Model of an ion on sidebands of two modes: second level of a sector

A doublet (σz = ±1, σ₊ = σ₋† = |↑⟩⟨↓|) couples to untruncated oscillators a and b. In units of a's quantum,
H = a†a + 0.75b†b + σz + 0.2(a²σ₊ + a†²σ₋) + 0.4(b†σ₊ + bσ₋).
Enclose the second-lowest eigenvalue E among the states that H connects to |0,1,↓⟩ (no quanta in a, one in b).

Bounds are rounded outwards (lower ones down, upper ones up). Gaps come from the printed numbers.

a²σ₊ annihilates |0,1,↓⟩, and b†σ₊ and a†²σ₋ alternately generate |0,1,↓⟩, |0,2,↑⟩, |2,2,↓⟩, |2,3,↑⟩, |4,3,↓⟩, …. In this chain d(n) = ⟨n|H|n⟩ and β(n) = ⟨n−1|H|n⟩², counting sites from 0.
|2j,j+1,↓⟩: d(2j) = 2j + 0.75(j+1) − 1 = 2.75j − 0.25, β(2j) = 0.04(2j)(2j−1).
|2j,j+2,↑⟩: d(2j+1) = 2j + 0.75(j+2) + 1 = 2.75j + 2.5, β(2j+1) = 0.16(j+2).
Thus d = −0.25, 2.5, 2.5, 5.25, 5.25, 8, 8, 10.75, … and β = 0, 0.32, 0.08, 0.48, 0.48, 0.64, 1.2, 0.8, ….

For any weight q > 0, a link can lower the energy by at most qψ(n)² + (β/q)ψ(n−1)², by a completed square. So H ≥ diag R, with R(n) = d(n) − q(n) − β(n+1)/q(n+1) and q(0) = 0. For the tail, q(2j) = 0.64(2j) and q(2j+1) = 0.64(j+2) give
R(2j) = 2.75j − 0.25 − 0.64(2j) − 0.25 = 1.47j − 0.5,
R(2j+1) = 2.75j + 2.5 − 0.64(j+2) − 0.0625(2j+1) = 1.985j + 1.1575.
Beyond site 5, R(n) ≥ R(6) = 3.91 ≥ x = 2.164, so there the pivots of H − x, eliminated inwards by p(n) = d(n) − x − β(n+1)/p(n+1), are at least q(n). From q(6) = 3.84, rounding down:
p(5): 5.836 − 1.2/3.84 → 5.523
p(4): 3.086 − 0.64/5.523 → 2.97
p(3): 3.086 − 0.48/2.97 → 2.924
p(2): 0.336 − 0.48/2.924 → 0.171
p(1): 0.336 − 0.08/0.171 → −0.132
p(0): −2.414 + 0.32/0.132 → 0.01
With one negative pivot, Sylvester's law of inertia allows at most one level below x, so E ≥ 2.164.

Cutting the chain after site 5 can only raise each level (Ritz). At x = 2.166, rounding up:
p(5): 5.834 → 5.834
p(4): 3.084 − 0.64/5.834 → 2.975
p(3): 3.084 − 0.48/2.975 → 2.923
p(2): 0.334 − 0.48/2.923 → 0.17
p(1): 0.334 − 0.08/0.17 → −0.136
p(0): −2.416 + 0.32/0.136 → −0.063
Two are negative, so E < 2.166.

Likewise, with more digits and enough sites to converge, for levels 1 to 3:
level | uncoupled | lower | upper
1 | −0.25 | −0.3630 | −0.3629
2 | 2.5 | 2.1647 | 2.1648
3 | 2.5 | 2.7716 | 2.7717
Levels 2 and 3 stay at least 0.606 apart.

Levels 1 to 3 have the mean spacing D ≈ 1.57. Each row is a separate certificate, whose pivots keep more digits than the worked ones.
last site kept | lower (pivots) | upper (chain cut there) | gap/D | time
1 | 0.97 (tail) | 2.62 | 1.1 | 3 ms
2 | 2.10 | 2.28 | 0.11 | 3 ms
3 | 2.1637 | 2.1708 | 0.0045 | 3 ms
4 | 2.16448 | 2.16502 | 3.4e-4 | 3 ms
6 | 2.16478483 | 2.16478524 | 2.6e-7 | 4 ms
7 | 2.1647850810 | 2.1647850889 | 5.0e-9 | 4 ms
(tail): set by the least R further out.

The uncertified eigenvector's largest weights are 69.2% on |2,2,↓⟩, 25.3% on |0,2,↑⟩ and 3.9% on |2,3,↑⟩, with ⟨a†a⟩ ≈ 1.47, ⟨b†b⟩ ≈ 2.03 and ⟨σz⟩ ≈ −0.416.